Two bosons and an impurity in a one-dimensional trap

Two identical bosons A of mass 1 and an atom B of mass 4 move on a continuous line, each in a harmonic trap with ħ = ω = 1. Pairs repel by gδ(x − x′), with g(AA) = 3 and g(AB) = 2. E is the lowest level of odd parity of the internal motion, without the centre of mass's ½.

Bounds are rounded outwards (lower ones down, upper ones up). Gaps come from the printed numbers.

In mass-scaled coordinates this is a plane oscillator, where a pair of reduced mass μ makes a δ line of strength γ = g√μ: 3√(1/2) = 2.1213 for AA and 2√(4/5) = 1.7889 for AB. Each ordering fills a wedge of angle φ, with cos²φ = (1/2) × (4/5)/1² = 2/5 (50.768°) for AAB and cos²φ = (4/5) × (4/5)/4² = 1/25 (78.463°) for ABA. Free levels are 2, 4, 4, 6, 6, 6, 8, 8, …, and hard cores on all three pairs give 1 + 180°/50.768° in AAB, so 2 ≤ E ≤ 4.546.

In the free state with (1, 0) quanta along and across AA, √π V = 2.1213 + 2 × 1.7889 × 2/5 ≈ 3.552, so first order estimates 2 + 3.552/√π = 4.004.

Weinstein weakens each line by letting it act on only n Hermite modes. With G their free resolvent, each negative eigenvalue of 1/γ + G(ε) is a level lifted above ε. Take ε = 3.16 and the mode x exp(−x²/2), which leaves 1.66 for the motion across. On one line G = Γ(−0.58)/2Γ(−0.08) = 0.13822. Between lines whose directions differ by θ, √π G = Σⱼ C(2j, j) 4⁻ʲ cos²ʲ⁻¹θ (cos²θ − 2j sin²θ)/(2j + 2 − ε):
AA and AB, θ = 50.768°: √(2/5) × [−1/1.16 − (2/5)/0.84 − (3/10)/2.84 − (4/25)/4.84 − (77/1000)/6.84 + …], so the whole series gives G = −0.53328
AB and the other AB, θ = 180° − 78.463°: −√(1/25) × [−1/1.16 − (47/50)/0.84 − (57/1000)/2.84 − 0.00286/4.84 − 0.000134/6.84 + …], so G = 0.22588.
On AA and the normalized sum of the AB modes (whose coupling to AA gains √2), 1/γ + G = [[0.47140 + 0.13822, −0.75417], [−0.75417, 0.55902 + 0.13822 + 0.22588]], with eigenvalues −0.0039 and 1.54. Of one free level under 3.16, none can stay, so E ≥ 3.16. At 3.21, [[0.653, −0.753], [−0.753, 0.971]] lifts zero of one, too few.

Rayleigh–Ritz with polynomials in each wedge's polar coordinates gives upper bounds. Gaps are relative to the shift from 2, about 1.25.
n | trial functions | lower | upper | gap | time
1 | 4 | 3.16 | 3.57 | 33% | 40 ms
2 | 12 | 3.249 | 3.261 | 0.96% | 40 ms
4 | 40 | 3.25434 | 3.25488 | 0.043% | 50 ms
8 | 84 | 3.254803 | 3.254870 | 0.0054% | 80 ms
16 | 180 | 3.2548600 | 3.2548698 | 0.00078% | 0.15 s
32 | 288 | 3.2548681 | 3.2548698 | 0.00014% | 0.31 s
So 3.2548681 ≤ E ≤ 3.2548698. Eight modes give 2.423 without AA (whose trial ⟨V⟩ is 0.411) and 2.599 without AB (whose trial ⟨V⟩ is 0.322).

The same methods enclose the other low levels of this symmetry.
level | free | bounds (lower at n = 8) | all cores hard
second | 4 | [4.940873, 4.940877] | 1 + 360°/78.463° ≈ 5.588 in ABA
third | 4 | [5.14312, 5.14338] | 3 + 180°/50.768° ≈ 6.546 in AAB
fourth | 6 | [6.643949, 6.643951] | 3 + 360°/78.463° ≈ 7.588 in ABA
fifth | 6 | [6.929301, 6.929319] | 1 + 360°/50.768° ≈ 8.091 in AAB
sixth | 6 | [7.05979, 7.06042] | 5 + 180°/50.768° ≈ 8.546 in AAB

Scaling all couplings:
g(AA), g(AB) | lower at n = 16 | upper
0.3, 0.2 | 2.1904922 | 2.1904924
1.5, 1 | 2.7832276 | 2.7832315
6, 4 | 3.744318 | 3.744331
30, 20 | 4.3661948 | 4.3661983